⁴⁹Cr in the f7/2–p3/2 shell model with pairing and quadrupole forces, spin 5/2

⁴⁹Cr is modelled as four protons and five neutrons outside an inert ⁴⁰Ca core, in the finite basis of the orbits 0f7/2 and 1p3/2 at ε = 0 and 2.1 MeV. They interact only through isovector pairing of time-reversed states, with G = 0.4 MeV (so that a J = 0 pair in one orbit gains (j + ½)G), and the force −0.06 MeV·(r₁r₂/b²)² P₂(cos θ₁₂) between distinct nucleons, for oscillator orbitals of length b. Bound E, the lowest of the 2,995 levels with spin I = 5/2.

Bounds are rounded outwards (lower ones down, upper ones up). Gaps come from the printed numbers, and each set of other percentages is rounded to sum to 100%, counting any unlisted rest.

Diagonal elements of the interaction V, in MeV:
f7/2–f7/2, J = 0…7: −1.89, −0.23, −0.14, −0.01, 0.10, 0.15, 0.10, −0.14
f7/2–p3/2, J = 2…5: −0.17, 0.03, 0.24, −0.30 (T = 0) and −0.18, 0.09, 0.06, 0.14 (T = 1)
p3/2–p3/2, J = 0…3: −1.04, −0.05, 0.15, −0.05
Between J = 0 pairs in f7/2, p3/2, V ≈ [−1.89, −1.44; −1.44, −1.04].

Average over all determinants of protons (f7/2)⁴, neutrons (f7/2)⁵. Pair counts times means of the unrounded V, isospin 0 then 1, are 11.25·(−0.0321) + 24.75·(−0.0158) for f7/2–f7/2. With Σε = 0, this centroid, taken without regard to spin, is −0.75.

H is the sum over 36 pairs of V + (ε₁ + ε₂)/8, whose lowest eigenvalues, with their (J, T), are at least −2.796 (0, 1), −0.325 (1, 0), −0.247 (2, 1) and −0.208 (5, 0). So E ≥ 36·(−2.796) ≥ −100.66. By Sasaki's bound one pair state holds at most (9 − 1)/2 = 4 pairs, so filling the multiplets gives E ≥ 12·(−2.796) + 12·(−0.325) + 12·(−0.247) ≥ −40.42.

Minimizing ⟨H⟩ over two-body density matrices that obey necessary conditions gives a lower bound. Coupled to good angular momentum, the matrix has 30 entries, with ⟨I²⟩ = 35/4 (which fixes the spin only on average) and ⟨T²⟩ ≥ 3/4. D, Q and G require ⟨O†O⟩ ≥ 0 for O = aa, a†a† and a†a, and T1 and T2 require ⟨O†O + OO†⟩ ≥ 0 for a†a†a† and a†a†a, in blocks labelled by the rank and isospin of O. Where a row's optimum clearly violates a block not yet imposed, one is named.
conditions | blocks, largest size | E ≥ | gap | violated eigenvalue | time
D | 12, 3 | −58.71 | 1050% | G(1, 0): −2.9 | 20 ms
DQ | 24, 3 | −58.71 | 1050% | G(1, 0): −2.9 | 20 ms
DG | 28, 4 | −11.87 | 121% | T2(5/2, 1/2): −0.18 | 30 ms
DQG | 40, 4 | −11.87 | 121% | T2(5/2, 1/2): −0.18 | 50 ms
+T1 | 58, 12 | −11.20 | 107% | T2(9/2, 1/2): −0.12 | 0.1 s
+T2 | 79, 34 | −8.77 | 59% | – | 0.3 s
From above, diagonalization (27,709 states, 3 s) gives −5.79. So −8.77 ≤ E ≤ −5.79 MeV, with the lower bound from the +T2 row, whose own certificate isn't printed. Gaps to that upper bound are shares of 5.04 MeV, the trial state's gain below the centroid.

In the trial state, the DQG certificate's squares make up its gap of 6.08 MeV (G 77%, D 23%). Of its 16 G blocks, these matter most. Listed, from unrounded values, are the lowest eigenvalue at the DQ optimum, the MeV lost if the block is dropped, its squares' value in the trial state, and the main transitions in its leading square.
block | eigenvalue | loss | value | transitions
(3, 0) | −2.89 | 2.6 | 0.88 | 52% p3/2→f7/2, 35% f7/2→f7/2, 12% f7/2→p3/2
(5, 0) | −1.60 | 2.1 | 1.40 | 44% f7/2→f7/2, 41% p3/2→f7/2, 15% f7/2→p3/2
(4, 0) | −1.60 | 0.35 | 0.26 | 84% p3/2→f7/2, 14% f7/2→p3/2
(7, 0) | −0.84 | 0.27 | 0.55 | 100% f7/2→f7/2
(2, 0) | −1.60 | 0.26 | 0.23 | 70% p3/2→f7/2, 26% f7/2→p3/2
(1, 1) | −1.19 | 0.23 | 0.34 | 55% f7/2→f7/2, 45% p3/2→p3/2
(1, 0) | −2.89 | 0.20 | 0.09 | 99% p3/2→p3/2
(2, 1) | −0.28 | 0.065 | 0.41 | 61% p3/2→f7/2, 22% f7/2→f7/2, 16% p3/2→p3/2

The orbits' occupations (uncertified), and the number of pairs in the fullest J = 0 isotriplet:
optimum | f7/2 | p3/2 | pairs
DQ | 5.70 | 3.30 | 22.77
DQG | 7.51 | 1.49 | 3.72
+T1 | 7.72 | 1.28 | 3.68
+T2 | 8.07 | 0.93 | 3.35
diagonalization | 8.33 | 0.67 | 2.14

The lowest level of each of these spins, with the same H, has these two lower bounds and upper bound:
I | DQG | +T2 | E ≤
1/2 | −11.98 | −8.85 | −3.98
3/2 | −11.94 | −8.88 | −5.51
5/2 | −11.87 | −8.77 | −5.79
7/2 | −11.76 | −8.59 | −6.74
9/2 | −11.63 | −8.33 | −5.19
11/2 | −11.44 | −8.01 | −5.09
13/2 | −11.21 | −7.61 | −4.03
These figures can't order I = 1/2, 3/2, 5/2, 9/2, 11/2 or 13/2 against I = 7/2.